H₄³⁺ as a chain with a short middle bond, lowest δ state: a lower bound from the local energy, built term by term

An electron moves around these fixed nuclei, with positions (x, y, z) in bohr:
  1: charge 1 at (0, 0, −28.8)
  2: charge 1 at (0, 0, −8)
  3: charge 1 at (0, 0, 8)
  4: charge 1 at (0, 0, 28.8)
E is the lowest level that is odd in x and y. In atomic units, without the constant repulsion between the nuclei, H = −∇²/2 + V, where V is the sum over the nuclei of −(charge)/(distance from the nucleus). The lowest such state is χ = xy times a positive function, as it has no nodes beyond those that its symmetry forces. Since ∇²χ = 0, ∇²(χf) = χΔf, where Δf = ∇²f + 2∇χ·∇f/χ.
A variational calculation with many Gaussians gives E ≈ −0.1886 (computed). The task is to prove a lower bound without a basis set.

Terms that are alike share a coefficient, and are written as sums:
  Σ is over all the nuclei
  Σ_A is over nuclei 1 and 4
  Σ_B is over nuclei 2 and 3
  Σ_K is over the pair (2, 3), 16 apart
  Σ_L is over the pairs (1, 2) and (4, 3), 21 apart
Inside a sum, a is the electron's distance from the first nucleus and b from the second. So |∇a| = 1 and Δa = 6/a, and c = ∇a·∇b is the cosine of the angle between the directions to the two nuclei. Also r² = x² + y² + z².

The local energy of φ = χ exp(−S) is
  W = Hφ/φ = V + ΔS/2 − |∇S|²/2.
For any state ψ of this symmetry, integration by parts gives ⟨ψ|H − W|ψ⟩ = ∫|∇ψ − ψ∇φ/φ|²/2 ≥ 0, so E ≥ inf W (Barta's inequality). Here S must be finite inside the region. It may have cusps, but no kink across a surface, which would add a delta function to W. W is concave in the coefficients of S, so optimizing them is a convex problem with one constraint for each configuration, and only a few constraints are active. Adding a multiple of f to S changes W at the rate Δf/2 − ∇S·∇f. It can raise the best bound by at most its coefficient times the sum of these rates, weighted by the active constraints' Lagrange multipliers. Limits are for ε → 0⁺. Where W diverges, the constraint is that its leading coefficient is not negative, and the rates are those of that coefficient. The rates use the printed coefficients. Multipliers and optimized values are only computed. The multipliers add up to 1, apart from those where W diverges, and negligible ones are left out. “Proved” means that W ≥ the bound was verified for all configurations by interval arithmetic on boxes, with 1/r as a coordinate far away, and with each pole bounded through its coefficient. Proved bounds are rounded down, and the gaps and their percentages come from the bounds and E as printed.

Start with S = α Σ_A(a) + β Σ_B(a), a product of orbitals on all the nuclei. W's poles at the nuclei must not be negative, so α ≥ 1/3 and β ≥ 1/3. But far away all the ∇a are parallel, so |∇S|² tends to at least 16/9, and the best bound is only −8/9. S needs each cusp only near its own nucleus.

Each new term comes from a scan of simple ones, with additive constants sized from the variational calculation. Every candidate in turn is added, with all the coefficients roughly optimized, and one is picked by how close its bound comes to the computed E, with a penalty for a long formula. The other candidates shown are sampled afterwards, favouring those that gain, but leaving out any that beat it or nearly tie. Pairs of the candidates shown are tried too, though some may be skipped. A pair is kept only if it looks clearly better than those tried that include the term picked and have no tiny coefficient. The search also tries dropping a term that it added earlier, or changing any additive constant in it. These tries are reported only when they are adopted.

Round 1. About 110 candidates are tried for a term γf, including these:
  f = Σ_K(ln(a + b)), Δf = Σ_K(6/(a(a + b)) + 6/(b(a + b)) − 2(1 + c)/(a + b)²).
  f = Σ_L((a − b)³), Δf = Σ_L(−18a²/b + 66a + 18b²/a − 66b − 12ac + 12bc).
  f = ln(0.5 Σ_A(exp(−0.15a)) + Σ_B(exp(−0.15a))).
  f = Σ_L(ab/(a + b)), Δf = Σ_L(6a/(b(a + b)) + 6b/(a(a + b)) + 2c/(a + b) − 2a(4 + c)/(a + b)² − 2b(4 + c)/(a + b)² + 4ab(1 + c)/(a + b)³).
  f = Σ_A(ln(10 + a)), Δf = Σ_A(6/(a(10 + a)) − 1/(10 + a)²).
  f = Σ_B(√(200 + a²)), Δf = Σ_B(7/√(200 + a²) − a²/((200 + a²)√(200 + a²))).
  f = Σ_L(1/(200 + ab)), Δf = Σ_L(−6a/(b(200 + ab)²) − 6b/(a(200 + ab)²) − 2c/(200 + ab)² + 2a²/(200 + ab)³ + 2b²/(200 + ab)³ + 4abc/(200 + ab)³).
With all the coefficients optimized again:
  f | best γ | bound
  Σ_K(ln(a + b)) | 15 | −0.2499
  Σ_L((a − b)³) | no gain (meaning under about 1% of what is left to gain)
  ln(0.5 Σ_A(exp(−0.15a)) + Σ_B(exp(−0.15a))) | −2.3 | −0.1903
  Σ_L(ab/(a + b)) | 0.91 | −0.2433
  Σ_A(ln(10 + a)) | 16 | −0.2284
  Σ_B(√(200 + a²)) | −0.63 | −0.2049
  Σ_L(1/(200 + ab)) | −1500 | −0.2065
Keep ln(0.5 Σ_A(exp(−0.15a)) + Σ_B(exp(−0.15a))), so that S = α Σ_A(a) + β Σ_B(a) + γ ln(0.5 Σ_A(exp(−0.15a)) + Σ_B(exp(−0.15a))).
With γ = −2.3, β = 0.025 and α = 0.075, E ≥ −0.19034 is proved, which leaves a gap of 0.0017 to the computed E.
At the optimum, the active constraints are:
  (1) (7.5, 0, 7), 7.6 from nucleus 3: multiplier 0.98
  (2) (0, 0, 40), 11 from nucleus 4: multiplier 0.02

Round 2. About 110 candidates are tried for a term δf, including these:
  f = Σ_B(1/(50 + a²)), Δf = Σ_B(8a²/(50 + a²)³ − 14/(50 + a²)²).
  f = Σ_B(1/(200 + a²)), Δf = Σ_B(8a²/(200 + a²)³ − 14/(200 + a²)²).
  f = Σ_L((a − b)²/(a + b)²), Δf = Σ_L(12(a − b)/(a(a + b)²) − 12(a − b)/(b(a + b)²) + 4(1 − c)/(a + b)² − 12(a − b)²/(a(a + b)³) − 12(a − b)²/(b(a + b)³) + 12(1 + c)(a − b)²/(a + b)⁴).
  f = Σ_K(ln(50 + ab)), Δf = Σ_K(6a/(b(50 + ab)) + 6b/(a(50 + ab)) + 2c/(50 + ab) − a²/(50 + ab)² − b²/(50 + ab)² − 2abc/(50 + ab)²).
  f = 1/Σ(1/(20 + a)), for which, with m for the sum, ∇m = Σ((−1/(20 + a)²)∇a), Δm = Σ(2/(20 + a)³ − 6/(a(20 + a)²)) and Δf = 2|∇m|²/m³ − Δm/m².
One more from the sample is left out, because its weighted sum of rates is unreliable.
With all the coefficients optimized again:
  f | rates at (1), (2) | weighted sum | best δ | bound
  Σ_B(1/(50 + a²)) | 0.000083, 0.000036 | 0.000082 | 21 | −0.18936
  Σ_B(1/(200 + a²)) | −0.000000623, 0.0000287 | −0.000000037 | no gain
  Σ_L((a − b)²/(a + b)²) | 0.0033, 0.0059 | 0.0034 | 0.18 | −0.19028
  Σ_K(ln(50 + ab)) | −0.0026, −0.024 | −0.0030 | −0.0082 | −0.19031
  1/Σ(1/(20 + a)) | −0.00077, −0.10 | −0.0028 | −0.58 | −0.18959
Keep Σ_B(1/(50 + a²)), so that S = α Σ_A(a) + β Σ_B(a) + γ ln(0.5 Σ_A(exp(−0.15a)) + Σ_B(exp(−0.15a))) + δ Σ_B(1/(50 + a²)).
With δ = 20, γ = −2.71, β = 0.031 and α = 0.012, E ≥ −0.18939 is proved, which leaves a gap of 0.00079.
At the optimum, the active constraints are:
  (1) (9.6, 0, 7.4), 9.6 from nucleus 3: multiplier 0.72
  (2) (3.8, 0, 4.2), 5.4 from nucleus 3: multiplier 0.18
  (3) (4.5, 0, 10.1), 5.0 from nucleus 3: multiplier 0.1

Round 3. About 110 candidates are tried for a term ηf, including these:
  f = ln(Σ(exp(−0.15a))), for which, with m for the sum, ∇m = Σ((−0.15 exp(−0.15a))∇a), Δm = Σ((0.0225 − 0.9/a) exp(−0.15a)) and Δf = Δm/m − |∇m|²/m².
  f = ln(0.5 Σ_A(exp(−0.25a)) + Σ_B(exp(−0.25a))).
  f = Σ_K((a − b)²), Δf = Σ_K(28 − 12a/b − 12b/a − 4c).
  f = ln(Σ(1/(50 + a)⁴)), for which, with m for the sum, ∇m = Σ((−4/(50 + a)⁵)∇a), Δm = Σ(20/(50 + a)⁶ − 24/(a(50 + a)⁵)) and Δf = Δm/m − |∇m|²/m².
One more from the sample is left out, because its weighted sum of rates is unreliable.
With all the coefficients optimized again:
  f | rates at (1), (2), (3) | weighted sum | best η | bound
  ln(Σ(exp(−0.15a))) | 0.0131, −0.0363, −0.0255 | 0.00035 | 0.89 | −0.18930
  ln(0.5 Σ_A(exp(−0.25a)) + Σ_B(exp(−0.25a))) | 0.0215, −0.0649, −0.0515 | −0.0014 | −0.17 | −0.18921
  Σ_K((a − b)²) | 0.73, 2.1, −8.2 | 0.084 | no gain
  ln(Σ(1/(50 + a)⁴)) | 0.00494, −0.0139, −0.00794 | 0.00026 | 1.7 | −0.18908
Keep ln(Σ(1/(50 + a)⁴)), so that S = α Σ_A(a) + β Σ_B(a) + γ ln(0.5 Σ_A(exp(−0.15a)) + Σ_B(exp(−0.15a))) + δ Σ_B(1/(50 + a²)) + η ln(Σ(1/(50 + a)⁴)).
With η = 1.65, δ = 5, γ = −2.84, β = 0.0367 and α = 0.0576, E ≥ −0.1891 is proved, which leaves a gap of 0.00050.
At the optimum, the active constraints are:
  (1) (9.4, 0, 8.8), 9.4 from nucleus 3: multiplier 0.708
  (2) (4.4, 0, 3.9), 6.0 from nucleus 3: multiplier 0.25
  (3) (4, 0, 9), 4.1 from nucleus 3: multiplier 0.04
  (4) (0.1/ε, 0, 1/ε), far away: multiplier 0.002

Round 4. About 100 candidates are tried for a term ζf, including these:
  f = ln(Σ(1/(20 + a)⁴)), for which, with m for the sum, ∇m = Σ((−4/(20 + a)⁵)∇a), Δm = Σ(20/(20 + a)⁶ − 24/(a(20 + a)⁵)) and Δf = Δm/m − |∇m|²/m².
  f = ln(Σ(exp(−0.6a))), for which, with m for the sum, ∇m = Σ((−0.6 exp(−0.6a))∇a), Δm = Σ((0.36 − 3.6/a) exp(−0.6a)) and Δf = Δm/m − |∇m|²/m².
  f = Σ_B(√(20 + a²)), Δf = Σ_B(7/√(20 + a²) − a²/((20 + a²)√(20 + a²))).
  f = ln(Σ(exp(−0.3a))), for which, with m for the sum, ∇m = Σ((−0.3 exp(−0.3a))∇a), Δm = Σ((0.09 − 1.8/a) exp(−0.3a)) and Δf = Δm/m − |∇m|²/m².
The rates are left out, because not all their weighted sums are reliable.
With all the coefficients optimized again:
  f | best ζ | bound
  ln(Σ(1/(20 + a)⁴)) | 0.36 | −0.18900
  ln(Σ(exp(−0.6a))) | −0.0018 | −0.18906
  Σ_B(√(20 + a²)) | no gain
  ln(Σ(exp(−0.3a))) | −0.020 | −0.18905
Keep ln(Σ(1/(20 + a)⁴)), so that S = α Σ_A(a) + β Σ_B(a) + γ ln(0.5 Σ_A(exp(−0.15a)) + Σ_B(exp(−0.15a))) + δ Σ_B(1/(50 + a²)) + η ln(Σ(1/(50 + a)⁴)) + ζ ln(Σ(1/(20 + a)⁴)).
With ζ = 0.36, η = 0.9, δ = 6, γ = −3.06, β = 0.0316 and α = 0.0329, E ≥ −0.18902 is proved, which leaves a gap of 0.00042.
At the optimum, the active constraints are:
  (1) (10, 0, 8), 10 from nucleus 3: multiplier 0.68
  (2) (4.7, 0, 3.7), 6.4 from nucleus 3: multiplier 0.28
  (3) (2, 0, 10), 2.8 from nucleus 3: multiplier 0.04
  (4) (ε, 0, 28.8), on nucleus 4: εW → 3α − 0.41γ − 0.171η − 0.557ζ − 1 (to three digits), multiplier 0.0011

Round 5. About 100 candidates are tried for a term κf, including these:
  f = Σ_A(ln(200 + a²)), Δf = Σ_A(14/(200 + a²) − 4a²/(200 + a²)²).
  f = ln(0.5 Σ_A(exp(−0.4a)) + Σ_B(exp(−0.4a))).
  f = Σ_L(ln(20 + (a − b)²)), Δf = Σ_L(12(a − b)/(a(20 + (a − b)²)) − 12(a − b)/(b(20 + (a − b)²)) + 4(1 − c)/(20 + (a − b)²) + 8(a − b)²(c − 1)/(20 + (a − b)²)²).
  f = Σ_L(ab/(a + b)).
  f = ln(Σ(1/(5 + a)²)), for which, with m for the sum, ∇m = Σ((−2/(5 + a)³)∇a), Δm = Σ(6/(5 + a)⁴ − 12/(a(5 + a)³)) and Δf = Δm/m − |∇m|²/m².
  f = Σ_K(ln(a² + b²)), Δf = Σ_K(28/(a² + b²) − 4a²/(a² + b²)² − 4b²/(a² + b²)² − 8abc/(a² + b²)²).
With all the coefficients optimized again:
  f | rates at (1), (2), (3), (4) | weighted sum | best κ | bound
  Σ_A(ln(200 + a²)) | −0.00376, 0.00512, 0.0173, 0 | −0.00043 | −0.63 | −0.18898
  ln(0.5 Σ_A(exp(−0.4a)) + Σ_B(exp(−0.4a))) | 0.039, −0.075, −0.27, −1.2 | −0.0066 | −0.0070 | −0.18898
  Σ_L(ln(20 + (a − b)²)) | 0.013, −0.032, −0.048, −0.28 | −0.0023 | −0.028 | −0.18897
  Σ_L(ab/(a + b)) | −0.12, 0.25, 0.39, 3.0 | 0.0073 | 0.0039 | −0.18899
  ln(Σ(1/(5 + a)²)) | 0.014, −0.019, −0.12, −1.1 | −0.0018 | −0.28 | −0.18886
  Σ_K(ln(a² + b²)) | −0.0153, 0.0437, −0.00561, 0 | 0.0016 | 0.027 | −0.18899
Keep ln(Σ(1/(5 + a)²)), so that S = α Σ_A(a) + β Σ_B(a) + γ ln(0.5 Σ_A(exp(−0.15a)) + Σ_B(exp(−0.15a))) + δ Σ_B(1/(50 + a²)) + η ln(Σ(1/(50 + a)⁴)) + ζ ln(Σ(1/(20 + a)⁴)) + κ ln(Σ(1/(5 + a)²)).
With κ = −0.3, ζ = 1.55, η = −0.13, δ = 2, γ = −3.558, β = 0.0245 and α = 0.0159, E ≥ −0.18888 is proved, which leaves a gap of 0.00028.

In all, S = 0.0159 Σ_A(a) + 0.0245 Σ_B(a) − 3.558 ln(0.5 Σ_A(exp(−0.15a)) + Σ_B(exp(−0.15a))) + 2 Σ_B(1/(50 + a²)) − 0.13 ln(Σ(1/(50 + a)⁴)) + 1.55 ln(Σ(1/(20 + a)⁴)) − 0.3 ln(Σ(1/(5 + a)²))
gives E ≥ −0.18888. The gap is 0.15% of the binding energy, −E.